A separable force with a repulsive part

(a) An s wave u(r), with u(0) = 0, has the energy ∫u′² − g(∫Au)² + h(∫Bu)², where A = e^(−r/2), B = e^(−4r), g = 4 and h = 200. Enclose its lowest energy E₀.
(b) As in (a), with g = 12.

Bounds are rounded outwards (lower ones down, upper ones up), and the test's values are rounded towards 1. Gaps and percentages come from the rounded numbers as printed.

(a) Dropping both positive terms, E₀ ≥ −g∫A² = −4(1) = −4. To keep the kinetic energy, let [·, ·] be the form of the inverse of κ² − d²/dr², so that [e^(−ar), e^(−br)] = 1/((a + b)(a + κ)(b + κ)). By Cauchy–Schwarz, E₀ ≥ −κ² exactly when g([A, A] − [A, B]²/(1/h + [B, B])) ≤ 1.

Without the repulsion, κ = 5/3 passes, as g[A, A] = 4(36/169) = 144/169 ≤ 1. So E₀ ≥ −25/9.

At κ = 4/3, [A, A] = 36/121, [A, B] = 1/44 and [B, B] = 9/2048. The test gives 4(36/121 − (1/44)²/(481/51200)) ≤ 0.971, so E₀ ≥ −16/9.

At κ = 5/4, [A, A] = 16/49, [A, B] = 32/1323 and [B, B] = 2/441. The test gives 4(16/49 − (32/1323)²/(841/88200)) ≥ 1.06, so E₀ < −25/16.

So −1.778 ≤ E₀ ≤ −1.562, a gap of 13% of the binding energy. Numerically (uncertified) E₀ ≈ −1.7020. On the same scale the lower bounds −4.000, −2.778 and −1.778 miss it by 135%, 63% and 4.5%, and the upper by 8.2%.

(b) Dropping both positive terms, E₀ ≥ −g∫A² = −12(1) = −12.

Without the repulsion, κ = 3 passes, as g[A, A] = 12(4/49) = 48/49 ≤ 1. So E₀ ≥ −9.

At κ = 11/4, [A, A] = 16/169, [A, B] = 32/3159 and [B, B] = 2/729. The test gives 12(16/169 − (32/3159)²/(1129/145800)) ≤ 0.978, so E₀ ≥ −121/16.

At κ = 5/2, [A, A] = 1/9, [A, B] = 4/351 and [B, B] = 1/338. The test gives 12(1/9 − (4/351)²/(269/33800)) ≥ 1.13, so E₀ < −25/4.

So −7.57 ≤ E₀ ≤ −6.25, a gap of 18% of the binding energy. Numerically (uncertified) E₀ ≈ −7.347. On the same scale the lower bounds −12.00, −9.00 and −7.57 miss it by 63%, 22% and 3.0%, and the upper by 15%.